Glauber dynamics of a lattice gas on the anisotropic triangular lattice

Every site of the anisotropic triangular lattice (each site has 4 slanted bonds and 2 horizontal bonds) has a particle (●) or none (○). A configuration's weight has a factor 0 per slanted bond with both ends occupied, 1/4 per horizontal bond with both ends occupied and 1/3 per particle. At rate 1 each site is redrawn given the rest. Bound the generator's least nonzero decay rate Δ, for all large periodic systems whose sides are multiples of 6 cells.

All bounds and ranges are rounded outwards (lower limits down, upper ones up). The percentage width comes from the printed bounds.

Dobrushin's bound. A one-site difference between two coupled copies heals at rate 1. It spreads to a neighbour no faster than its influence, the total variation by which it changes that neighbour's law. So Δ ≥ 1 − Σ influence. Throughout, outside neighbours are treated as independent, even if shared or adjacent, which only adds cases. A site's law, as one neighbour (the partner) changes, with one row for each value of its odds:
other neighbours | odds ●:○ without the partner | P(●) if the partner is ●, ○ | influence
slanted bond:
slanted ●●●, horizontal ●● | 0:1 | 0, 0 | 0
slanted ○○○, horizontal ●● | 1:48 | 0, 1/49 | 1/49
slanted ○○○, horizontal ●○ | 1:12 | 0, 1/13 | 1/13
slanted ○○○, horizontal ○○ | 1:3 | 0, 1/4 | 1/4
horizontal bond:
slanted ●●●●, horizontal ● | 0:1 | 0, 0 | 0
slanted ○○○○, horizontal ● | 1:12 | 1/49, 1/13 | 36/637
slanted ○○○○, horizontal ○ | 1:3 | 1/13, 1/4 | 9/52
Here 1 − (4·1/4 + 2·9/52) is −9/26, so it fails.

Pairs. Minus the generator is a sum H of projectors hₓ = 1 − (conditional average over site x), which commute unless adjacent, so H² ≥ H + Σ{h,h′} over bonds. Also {h,h′} ≥ −c(h + h′), with c the two sites' maximal correlation given the rest. The largest distinct values:
bond | their odds without each other | joint weights | c²
slanted | 1:3, 1:3 | [[0,1], [1,3]] | 1²/(1·4·1·4) = 1/16
horizontal | 1:3, 1:3 | [[1,12], [12,36]] | 108²/(13·48·13·48) = 81/2704
So the largest c on each bond equals the largest influence, and this gains nothing on Dobrushin.

Clusters. A semidefinite program shares the products in H² among the bonds and the connected sets of k sites, so that each set's Σb{h,h′} + Σah is ≥ 0 for every boundary. Then Δ ≥ 1 − Σa, summed over the sets that contain a site.
k | shapes | boundary cases | Δ ≥ (each a constant) | Δ ≥ (each a depends on the neighbours) | unknowns in the latter | seconds
2 | 2 | 14 | fails (≈ −0.35) | fails (≈ −0.21) | 7 | 0.03
3 | 4 | 122 | 0.292 | 0.292 | 47 | 0.1
4 | 12 | 1005 | 0.371 | 0.379 | 185 | 3
Without the positive products of non-neighbours, k = 4 gives 0.327.

Upper bound. Δ ≤ ⟨H²⟩/⟨H⟩ for any test function. Take Σεₓuₓ, with u = 1, 0 on ●, ○ and ε having phases in multiples of π/3 whose differences have mean cosine −1/2 on slanted bonds and −1/2 on horizontal bonds (averaging over the pattern's symmetric images gives every such bond that mean). With dₓ = hₓuₓ, the ratio is 1 + 2Σ_bonds Re(ε*ε′)⟨dd′⟩/Σ_sites |ε|²⟨d²⟩. Each average lies between its extremes over all boundary conditions of a surrounding patch:
patch | ⟨d²⟩ | ⟨dd′⟩ slanted | ⟨dd′⟩ horizontal | Δ ≤
10 sites (0.03 s) | 0.066 to 0.184 | 0.0091 to 0.0376 | 0.0069 to 0.0282 | 0.864
14 sites (0.05 s) | 0.066 to 0.16 | 0.0091 to 0.0329 | 0.0069 to 0.0225 | 0.844
20 sites (2 s) | 0.0673 to 0.0999 | 0.0091 to 0.0214 | 0.0069 to 0.0166 | 0.749
Per cell, the last is 1 + (−2·0.0091 − 0.0069)/(0.0999). So 0.379 ≤ Δ ≤ 0.749, a width of 49% of the upper bound.